Ranking 5 shapes of H₅⁴⁺

Shape I: Sites 1–5 are fixed on the z axis at 0, 1.4, 2.8, 4.2 and 5.6.
Shape II: Sites 1–5 are fixed at (0,1,1), (1,0,0), (2,1,1), (3,2,0) and (4,3,1), in units of 1.4/√3.
Shape III: Sites 1–5 are fixed at (0,1,0), (1,0,0), (1,1,0), (1,1,1) and (1,1,2), in units of 1.4.
Shape IV: Sites 1–5 are fixed at (0,0,0), (0,0,1), (0,1,1), (1,1,1) and (2,1,1), in units of 1.4.
Shape V: Sites 1–5 are fixed at (0,0,0), (1,0,1), (2,1,1), (3,1,0) and (3,2,1), in units of 1.4/√2.
Each site holds a proton. An electron in ℝ³ has H = −½Δ − Σ Zᵢ/rᵢ in atomic units, Zᵢ being the 5 charges and rᵢ its distances to them. How do I, II, III, IV and V rank by the ground energy E, and by E + U with the nuclear repulsion U?

Bounds are rounded outwards (lower ones down, upper ones up). Differences and the percentage come from the printed bounds.

First, each one's point group, its repulsion, and the upper bound from an atomic orbital exp(−Zᵢrᵢ) on the best site:
I (D∞h): U = 4/1.4 + 3/2.8 + 2/4.2 + 1/5.6 is in [4.583333, 4.583334]. Site 3 feels the potential 2/1.4 + 2/2.8 ≈ 2.14, and gives E ≤ −2.42.
II (C₁): U = 4/1.4 + 1/√(7.84/3) + 2/√(15.68/3) + 1/√(21.56/3) + 1/√(37.24/3) + 1/√(39.2/3) is in [5.284043, 5.284044]. Site 3 feels the potential 2/1.4 + 1/1.62 + 1/2.29 ≈ 2.48, and gives E ≤ −2.69.
III (Cs): U = 4/1.4 + 3/√3.92 + 1/2.8 + 2/√9.8 is in [5.368391, 5.368392]. Site 3 feels the potential 3/1.4 + 1/2.8 ≈ 2.50, and gives E ≤ −2.68.
IV (C₁): U = 4/1.4 + 2/√3.92 + 1/√5.88 + 1/2.8 + 1/√9.8 + 1/√11.76 is in [5.247875, 5.247876]. Site 4 feels the potential 2/1.4 + 1/1.98 + 1/2.42 ≈ 2.35, and gives E ≤ −2.59.
V (C₁): U = 5/1.4 + 2/√5.88 + 1/2.8 + 1/√9.8 + 1/√13.72 is in [5.342770, 5.342771]. Site 3 feels the potential 3/1.4 + 1/2.42 ≈ 2.56, and gives E ≤ −2.73.

By Lieb's monotonicity theorem, E can't fall if none of the 10 distances shrinks.
E(II) ≤ E(I): going from one to the other stretches R₁₃ from 1.62 to 2.8, R₁₄ from 2.68 to 4.2, R₁₅ from 3.61 to 5.6, R₂₄ from 2.29 to 2.8, R₂₅ from 3.52 to 4.2 and R₃₅ from 2.29 to 2.8.
E(IV) ≤ E(I): going from one to the other stretches R₁₃ from 1.98 to 2.8, R₁₄ from 2.42 to 4.2, R₁₅ from 3.43 to 5.6, R₂₄ from 1.98 to 2.8 and R₂₅ from 3.13 to 4.2.
E(V) ≤ E(I): going from one to the other stretches R₁₃ from 2.42 to 2.8, R₁₄ from 3.13 to 4.2, R₁₅ from 3.70 to 5.6, R₂₄ from 2.42 to 2.8, R₂₅ from 2.8 to 4.2 and R₃₅ from 1.4 to 2.8.

Write E = −k²/2. Relative to −½Δ + k²/2, each k/rᵢ has the eigenvalue 1/n on the nth shell of Sturmians (hydrogen orbitals with exponent k) about its site. Raising these to 1/(N+1) past shell N can only strengthen the attraction, and dropping them only weaken it, so finite matrices enclose E (Birman–Schwinger). The table has these enclosures, and how many of the 10 pairs they order.
N | I | II | III | IV | V | by E | by E+U | time
2 | [−3.24, −1.79] | [−3.40, −2.19] | [−3.42, −2.28] | [−3.38, −2.20] | [−3.43, −2.21] | 0 | 0 | 60 ms
4 | [−2.74, −2.41] | [−3.06, −2.89] | [−3.14, −2.99] | [−3.06, −2.89] | [−3.09, −2.90] | 4 | 4 | 0.1 s
6 | [−2.675, −2.599] | [−3.031, −2.996] | [−3.112, −3.083] | [−3.027, −2.995] | [−3.052, −3.015] | 7 | 9 | 0.3 s
9 | [−2.661, −2.642] | [−3.0237, −3.0143] | [−3.1055, −3.0970] | [−3.0195, −3.0104] | [−3.0441, −3.0345] | 9 | 9 | 4.1 s

N = 9 leaves open II/IV in E, and II/III in E + U. The ground state is invariant under its point group, and the same shells give a floor ρ under the second invariant level. So an invariant Gaussian trial function with variance σ² has Temple's E ≥ ⟨H⟩ − σ²/(ρ − ⟨H⟩).
II: 565 functions (10 s) give E ≤ ⟨H⟩ ≤ −3.0202241 and σ² ≤ 5.57×10⁻⁵; with ρ = −2.45, E(II) ≥ −3.0202241 − 5.57×10⁻⁵/0.5702241 ≥ −3.020322.
III: 359 functions (7.2 s) give E ≤ ⟨H⟩ ≤ −3.1023681 and σ² ≤ 5.05×10⁻⁵; with ρ = −2.38, E(III) ≥ −3.1023681 − 5.05×10⁻⁵/0.7223681 ≥ −3.102439.
IV: 565 functions (10 s) give E ≤ ⟨H⟩ ≤ −3.0162025 and σ² ≤ 4.61×10⁻⁵; with ρ = −2.4, E(IV) ≥ −3.0162025 − 4.61×10⁻⁵/0.6162025 ≥ −3.016278.

With the best bounds above, the differences in E are V − III in [0.0582, 0.0680], II − V in [0.0141, 0.0239], IV − II in [0.00394, 0.00412] and I − IV in [0.355, 0.375]. So III < V < II < IV < I. The widest enclosure is 4.3% of the least difference between III and I, 0.4413681. The single orbitals wrongly put II below III and V below III. The differences in E + U are IV − I in [0.290, 0.310], II − IV in [0.03204, 0.03223], III − II in [0.00213, 0.00231] and V − III in [0.0326, 0.0424]. So I < IV < II < III < V. III beats V although its nuclei repel more.